Seven quantum particles joined as a network of 15 bonds: bounds from springs

Seven distinguishable particles of mass 1 move in the three-dimensional continuum at zero total momentum. They are bonded along 12, 14, 15, 16, 23, 25, 26, 27, 34, 35, 36, 45, 46, 56, 67, and H = Σpᵢ²/2mᵢ + Σ_bonds v(r), with ħ = 1. Bound the ground-state energy E for v = −1/√r and v = r.

Bounds are rounded outwards (lower ones down, upper ones up), and the constants in their formulas in the safe direction. Percentages come from the printed numbers.

If the kinetic energy is at least Σap², with each p conjugate to its bond, then E is at least the sum of the lowest levels e(a) of ap² + v. The naive split divides each particle's 1/2m equally among its bonds. Any springs kr²/2 on the bonds give a split that wastes nothing: if their ground state has ⟨r²⟩ = (3/2)D on a bond, then a = kD²/2 and p = Σₗ⟨rₗ·r⟩pₗ/⟨r²⟩ (optimized Hall–Post). In the tables D, a and e are rounded down in turn, and sums count each bond of a row. For k = 1 the normal modes' z = ω² solve (z − 4)(z − 6)(z − 7)(z³ − 13z² + 51z − 57) = 0, and are 1.91, 4, 4.57, 6, 6.51, 7, so Σω = ΣD ≈ 13.17.
bonds | naive a | D | a
12, 23 | 1/8 + 1/10 = 9/40 | 0.879866 | 0.387082
14, 34 | 1/8 + 1/8 = 1/4 | 0.907623 | 0.411889
15, 35 | 1/8 + 1/10 = 9/40 | 0.862372 | 0.371842
16, 36 | 1/8 + 1/12 = 5/24 | 0.841072 | 0.353701
25 | 1/10 + 1/10 = 1/5 | 0.833990 | 0.347769
26 | 1/10 + 1/12 = 11/60 | 0.791568 | 0.313289
27 | 1/10 + 1/4 = 7/20 | 1.037382 | 0.538080
45 | 1/8 + 1/10 = 9/40 | 0.861747 | 0.371303
46 | 1/8 + 1/12 = 5/24 | 0.844075 | 0.356231
56 | 1/10 + 1/12 = 11/60 | 0.795197 | 0.316169
67 | 1/12 + 1/4 = 1/3 | 1.023339 | 0.523611

For v = −1/√r, scaling gives e(a) ≥ −0.438042/a^(1/3). The best springs obey k ∝ 1/D^(5/4), solved by iteration (0.05 s) and rounded.
bond | naive e | e at k = 1 | tuned k | D | a | e
12 (×2) | −0.7203 | −0.6011 | 0.84 | 0.9529 | 0.3813 | −0.6041
14 (×2) | −0.6954 | −0.5888 | 0.8 | 0.9888 | 0.3910 | −0.5991
15 (×2) | −0.7203 | −0.6092 | 0.88 | 0.9183 | 0.3710 | −0.6097
16 (×2) | −0.7390 | −0.6194 | 0.91 | 0.8965 | 0.3656 | −0.6127
25 | −0.7491 | −0.6230 | 0.92 | 0.8859 | 0.3610 | −0.6152
26 | −0.7711 | −0.6450 | 0.97 | 0.8499 | 0.3503 | −0.6214
27 | −0.6216 | −0.5386 | 0.56 | 1.3231 | 0.4901 | −0.5556
45 | −0.7203 | −0.6095 | 0.88 | 0.9212 | 0.3733 | −0.6084
46 | −0.7390 | −0.6180 | 0.9 | 0.9027 | 0.3666 | −0.6121
56 | −0.7711 | −0.6430 | 1 | 0.8290 | 0.3436 | −0.6255
67 | −0.6318 | −0.5435 | 0.57 | 1.2984 | 0.4804 | −0.5594
Summing over bonds gives E ≥ −10.7540 (naive), −9.0576 (k = 1) and −9.0488 (tuned k). Parabolas α + 0.076 kr²/2 that touch v lie above it, so envelope theory gives Σα + (3/2)Σω ≤ −12.4108 + 18.0059 × √0.076, and E ≤ −7.4469. A Gaussian with variances sD has ⟨H⟩ ≤ 4.5015/s − 13.041/s^(1/4), so E ≤ −8.7835 at s = 1.54. Write it as exp(−ρ²/4s). Any function of this hyperradius ρ sees at most −1.0004∇² − 26.386/√ρ in 18 dimensions, the operator that reproduces those terms, so E ≤ −8.8314.
Thus −9.0488 ≤ E ≤ −8.8314. Relative to the best upper bound, the three splits fall short by 22%, 2.6% and 2.5%, and the envelope misses by 16%. Tuning the springs closes 4% of the gap left at k = 1.

For v = r, scaling gives e(a) ≥ 2.3381 a^(1/3). The best springs obey k ∝ 1/√D, solved by iteration (0.06 s) and rounded.
bond | naive e | e at k = 1 | tuned k | D | a | e
12 (×2) | 1.422 | 1.70397 | 0.94 | 0.903657 | 0.383800 | 1.69914
14 (×2) | 1.472 | 1.73962 | 0.93 | 0.933324 | 0.405058 | 1.72995
15 (×2) | 1.422 | 1.68131 | 0.96 | 0.880437 | 0.372081 | 1.68167
16 (×2) | 1.386 | 1.65351 | 0.97 | 0.858424 | 0.357392 | 1.65924
25 | 1.367 | 1.64422 | 0.97 | 0.850877 | 0.351135 | 1.64950
26 | 1.328 | 1.58797 | 1 | 0.808913 | 0.327170 | 1.61109
27 | 1.647 | 1.90171 | 0.85 | 1.109738 | 0.523395 | 1.88425
45 | 1.422 | 1.68050 | 0.96 | 0.880427 | 0.372072 | 1.68166
46 | 1.386 | 1.65744 | 0.97 | 0.861800 | 0.360209 | 1.66359
56 | 1.328 | 1.59283 | 1 | 0.805675 | 0.324556 | 1.60679
67 | 1.621 | 1.88451 | 0.86 | 1.091511 | 0.512300 | 1.87084
Summing over bonds gives E ≥ 21.503 (naive), 25.50600 (k = 1) and 25.50772 (tuned k). Parabolas α + 0.881 kr²/2 that touch v lie above it, so envelope theory gives Σα + (3/2)Σω ≤ 9.005 + 19.191 × √0.881, and E ≤ 27.018. A Gaussian with variances sD has ⟨H⟩ ≤ 4.7977/s + 22.736 √s, so E ≤ 25.582 at s = 0.563. Functions of its hyperradius see at most −1.0662∇² + 5.4339 ρ in 18 dimensions, so E ≤ 25.566.
Thus 25.50772 ≤ E ≤ 25.566. Relative to the best upper bound, the three splits fall short by 16%, 0.23% and 0.23%, and the envelope misses by 5.7%. Tuning the springs closes 3% of the gap left at k = 1.